A particle in a convex heptagon

The vertices are A(0, 0), B(2, 0), C(4, 1), D(4, 2), E(3, 3), F(2, 3) and G(0, 2). Bound the lowest eigenvalue λ of the continuum −∇² with hard walls.

Bounds are rounded outwards (lower ones down, upper ones up), and mean energies are rounded up. Gaps and errors come from the printed bounds.

Each side has a linear function d that vanishes on it, and a point's distance from it is d/|∇d|.

side | function | length | value at (2, 3/2) | length/distance
AB | d₁ = y | 2 | 3/2 | 4/3
BC | d₂ = 2y + 2 − x | √5 | 3 | 5/3
CD | d₃ = 4 − x | 1 | 2 | 1/2
DE | d₄ = 6 − x − y | √2 | 5/2 | 4/5
EF | d₅ = 3 − y | 1 | 3/2 | 2/3
FG | d₆ = x + 4 − 2y | √5 | 3 | 5/3
GA | d₇ = x | 2 | 2 | 1

The area is S = 9.5, the perimeter P = 11.886, and the last column adds up to Q = 7.6333. As d₂ + d₆ = 6, the inradius is R ≤ 6/(√5 + √5) ≤ 1.342. With j = 2.4048255… the first zero of J₀, the classical inequalities for convex regions give:

name | inequality | bound
Hersch | λ ≥ (π/2R)² | 1.370
Makai | λ ≥ (πP/4S)² | 0.9656
Faber–Krahn | λ ≥ πj²/S | 1.912
Pólya–Szegő | λ ≤ j²Q/2S | 2.324
Pólya | λ ≤ (πP/2S)² | 3.863

Next, |∇ψ|² = (5/28)(∂xψ − 2∂yψ)² + (1/20)(∂xψ + 2∂yψ)² + (3/35)(3∂xψ + ∂yψ)². The longest chords in these directions are (6/5)×(1, −2) (between F and (16/5, 3/5)), (3/2)×(1, 2) (between F and (1/2, 0)) and (4/3)×(3, 1) (between D and (0, 2/3)). On a chord t×v, the squared derivative along v costs at least π²/t², so λ ≥ π²(125/1008 + 1/45 + 27/560) ≥ 1.919.

Barta's bound is the infimum of −∇²φ/φ for a positive φ. With φ = d₁^0.5 d₂^0.5 d₃^0.8 d₄^0.3 d₅^0.5 d₆^0.5 d₇^0.8 that ratio is

0.25/d₁² + 1.25/d₂² + 0.16/d₃² + 0.42/d₄² + 0.25/d₅² + 1.25/d₆² + 0.16/d₇² − 1/(d₁d₂) + 0.3/(d₁d₄) + 0.5/(d₁d₅) + 1/(d₁d₆) − 0.8/(d₂d₃) + 0.3/(d₂d₄) + 1/(d₂d₅) + 2.5/(d₂d₆) + 0.8/(d₂d₇) − 0.48/(d₃d₄) + 0.8/(d₃d₆) + 1.28/(d₃d₇) − 0.3/(d₄d₅) − 0.3/(d₄d₆) + 0.48/(d₄d₇) − 1/(d₅d₆) − 0.8/(d₆d₇).

Exact Bernstein coefficients on 11 triangles show it to be at least 1.45. At (2.1, 1.6), where d = (1.6, 3.1, 1.9, 2.3, 1.4, 2.9, 2.1), it is 1.460. This bound is below Faber–Krahn's.

Crouzeix–Raviart elements prove λ₂ ≥ 4.22, so Temple's bound is mean − variance/(4.22 − mean). The trial states are d₁d₂d₃d₄d₅d₆d₇ times a polynomial. The mean energy and variance below belong to the polynomial that is best for Temple, and Rayleigh's upper bound has its own.

degree | terms | mean | variance | Temple | Rayleigh | gap/Rayleigh | time
0 | 1 | 2.492 | 3.4439 | 0.499 | 2.492 | 80% | 6 ms
1 | 3 | 2.362 | 3.144 | 0.669 | 2.323 | 71% | 8 ms
2 | 6 | 2.3483 | 2.5032 | 1.010 | 2.213 | 54% | 9 ms
4 | 15 | 2.431 | 1.937 | 1.348 | 2.164 | 38% | 10 ms
6 | 28 | 2.4322 | 1.6634 | 1.501 | 2.148 | 30% | 20 ms
8 | 45 | 2.415 | 1.445 | 1.614 | 2.1432 | 25% | 40 ms

Lehmann–Goerisch with 746 quintic finite-element functions gives 2.139813 ≤ λ ≤ 2.139817. Measured from the latter, Temple's error at degree 8 is about 160 times Rayleigh's. At F, with 153.4°, ψ grows as r^1.17, but these polynomials as r².